H at 1 bohr from a hard wall, in an electric field of 0.15: finding a lower bound with a short, complete proof

An electron moves at distance r from a nucleus of charge 1 fixed at the origin. An electric field of 0.15 is parallel to z. A hard wall confines it to z ≥ −1. E is the ground-state energy. In atomic units
  H = −∇²/2 + V, with V = 3z/20 − 1/r.
A large variational calculation gives a computed E, which guides the searches but is not used in the proofs. The task is to prove a lower bound without a basis set, and to find an upper bound.

The configurations are |z| ≤ r with z ≥ −1. The lowest state is unique and has no nodes, so it is a function of r and z. With Δ = ∇²,
  |∇r|² = 1, |∇z|² = 1, ∇r·∇z = z/r, Δr = 2/r, Δz = 0.

The local energy of φ = exp(−S) is
  W = Hφ/φ = V + ΔS/2 − |∇S|²/2.
For any state ψ of this form, integration by parts gives ⟨ψ|H − W|ψ⟩ = ∫|∇ψ − ψ∇φ/φ|²/2 ≥ 0, so E ≥ inf W (Barta's inequality). Here S must be finite inside the region. It may have cusps, but no kink across a surface, which would add a delta function to W. To be checked by hand, the proof must be short, so allow at most 20 terms in the numerator of W minus a constant, as one fraction in r and z. Limits are for ε → 0⁺. Proved bounds are rounded outwards.

A beam search adds simple terms to S one at a time, within that limit, with constants sized from the variational calculation. At each step it keeps up to three forms of S, judged by their gap to the computed E and the length of the numerator, and in all it tries about 25. The steps below retrace the winning form, and show in hindsight that all but the last fall short of the final bound. Each new term is compared with others that are picked afterwards, from those that do clearly worse, or from the best few of those that are too long for the search.

Start with S = αr + βz + γ ln(1 + z), for which
  W = (α − 1)/r − α²/2 + 3z/20 − γ/(2(1 + z)²) − (β + γ/(1 + z))²/2 − αz(β + γ/(1 + z))/r.
A search over simple configurations finds a few that bound inf W from above.
  At r = 0.5, z = −0.5 (along −z), W is W₁ = −α²/2 + αβ + 2αγ − β²/2 − 2βγ − 2γ² + 2α − 2γ − 83/40.
  At r = 1, z = 1 (along +z), W is W₂ = −α²/2 − αβ − αγ/2 − β²/2 − βγ/2 − γ²/8 + α − γ/8 − 17/20.
  At r = 3, z = 0 (at 90° to +z), W is W₃ = −α²/2 − β²/2 − βγ − γ²/2 + α/3 − γ/2 − 1/3.
So inf W ≤ W₁/3 + W₂/2 + W₃/6 = −α²/2 − αβ/6 + 5αγ/12 − β²/2 − 13βγ/12 − 13γ²/16 + 11α/9 − 13γ/16 − 211/180, which is concave. Whatever the coefficients, that is at most −0.38.

Some candidates for a term δf, with all the coefficients optimized (computed):
  f | terms in the numerator | best δ | inf W
  ln(2 + z) | 12 | 1.6 | −0.356
  z²/(1 + r²) | 51 | −0.25 | −0.355
  z²/(0.5 + r) | 33 | −0.19 | −0.331
  ln(3 + r) | 16 | 0.14 | −0.398
Another candidate within the limit, z²/r, does better at this step. But the winning form has f = ln(2 + z), for which Δf = −1/(2 + z)², so that S = αr + βz + γ ln(1 + z) + δ ln(2 + z).
The optimum has α ≈ 1.02, β ≈ −0.00964, γ ≈ −1.00 and δ ≈ 1.64. To leave room to round the coefficients, aim for E ≥ −0.37.

Round the coefficients to fractions one at a time, optimizing the rest again. Repeat with larger denominators, and keep the shortest proof found. With S = 61r/60 − z/60 − ln(1 + z) + 33 ln(2 + z)/20,
  ∂S/∂r = 61/60
  ∂S/∂z = −1/60 − 1/(1 + z) + 33/(20(2 + z)) = (−23 + 36z − z²)/(60(1 + z)(2 + z))
  ΔS = 61/(30r) + 1/(1 + z)² − 33/(20(2 + z)²)
Multiply W + 0.37 by D = 7200r(1 + z)²(2 + z)², which is positive, one part at a time:
  D(V + 0.37) = −28800 + 10656r − 86400z + 36288rz − 93600z² + 47592rz² − 43200z³ + 30024rz³ − 7200z⁴ + 9144rz⁴ + 1080rz⁵
  DΔS/2 = 29280 + 8460r + 87840z + 2520rz + 95160z² − 2340rz² + 43920z³ + 7320z⁴
  D|∇S|²/2 = 3721r(1 + z)²(2 + z)² + 122z(1 + z)(2 + z)(−23 + 36z − z²) + r(−23 + 36z − z²)²
    = 15413r − 5612z + 42996rz + 366z² + 49715rz² + 10126z³ + 22254rz³ + 4026z⁴ + 3722rz⁴ − 122z⁵
  N = D(W + 0.37) = 480 + 3703r + 7052z − 4188rz + 1194z² − 4463rz² − 9406z³ + 7770rz³ − 3906z⁴ + 5422rz⁴ + 122z⁵ + 1080rz⁵
First put r = v + z, with z ≥ 0 and v ≥ 0. Then
  N = 480 + 3703v + 10755z − 4188vz − 2994z² − 4463vz² − 13869z³ + 7770vz³ + 3864z⁴ + 5422vz⁴ + 5544z⁵ + 1080vz⁵ + 1080z⁶
Rounding each coefficient down gives N ≥ 20Q, where
  Q = 24 + 185v + 500z − 210vz − 150z² − 225vz² − 700z³ + 385vz³ + 190z⁴ + 270vz⁴ + 275z⁵ + 50vz⁵ + 50z⁶
    = 245z(1 − z²)² + 10(1 − z)²(16v + 17z + 19z²) + 385vz(1 − 2z)²/4 + 24 + 25v + 85z + 55vz/4 + 270vz⁴ + 30z⁵ + 50vz⁵ + 50z⁶
For the remaining configurations put r = 1 − v + w and z = v − 1, with 0 ≤ v ≤ 1 and w ≥ 0. Then
  N = vN₁
  N₁ = 4440 − 13045v + 11760w + 10361v² − 6041vw − 1376v³ − 3118v²w + 1180v⁴ + 22v³w − 1080v⁵ + 1080v⁴w
    = 120(5 − 7v)² + 117(1 − v³)(2 − 3v)² + 70(1 − v²)(2 − 3v)² + 6041w(1 − v) + 3118w(1 − v²) + (1 − v)³(367 + 27v³) + (1 − v)⁴(325 + 27v²) + 2601w + 22v³w + 1080v⁴w
In the final forms, every term is a product of squares and of factors that are nonnegative in the allowed ranges, so W ≥ −0.37 everywhere, and E ≥ −0.37.

For an upper bound, try ψ = P exp(−S), with S = α(r + z) and P equal to (1 + z) times a polynomial. With the parameters optimized (computed), a constant polynomial gives −0.150.
For one more term in it, 11 candidates are tried. The best, and a few of those that do clearly worse, would give:
  z²: −0.158
  r − z: −0.199
  r²: −0.166
  r²z: −0.164
  rz²: −0.153
Keep r − z.

Take S = 3(r + z)/4 and P = (1 + z)(5 − r + z). By the variational principle E ≤ ⟨WP² + |∇P|²/2⟩/⟨P²⟩, where ⟨X⟩ is the mean of X with weight exp(−2S). Here
  W = V + ΔS/2 − |∇S|²/2 = −1/(4r) − 9/16 − 9z/(16r) + 3z/20
  P² = 25 − 10r + 60z + r² − 22rz + 46z² + 2r²z − 14rz² + 12z³ + r²z² − 2rz³ + z⁴
  |∇P|²/2 = 37/2 − 6z/r − 6r − 8z²/r + 14z + r²/2 − 2rz − 2z³/r + 7z²/2
Put r = v + w and z = v − w. The volume element is proportional to v + w, with w from 0 to 1 + v and v from 0 to ∞. Every integrand is then a polynomial times an exponential, and ∫vⁿ exp(−kv) = n!/kⁿ⁺¹.
With the exact means, ⟨P²⟩ ≈ 10.649 and ⟨WP² + |∇P|²/2⟩ ≈ −2.0980, which proves E ≤ −0.197.

Together, −0.37 ≤ E ≤ −0.197, a window of 0.173.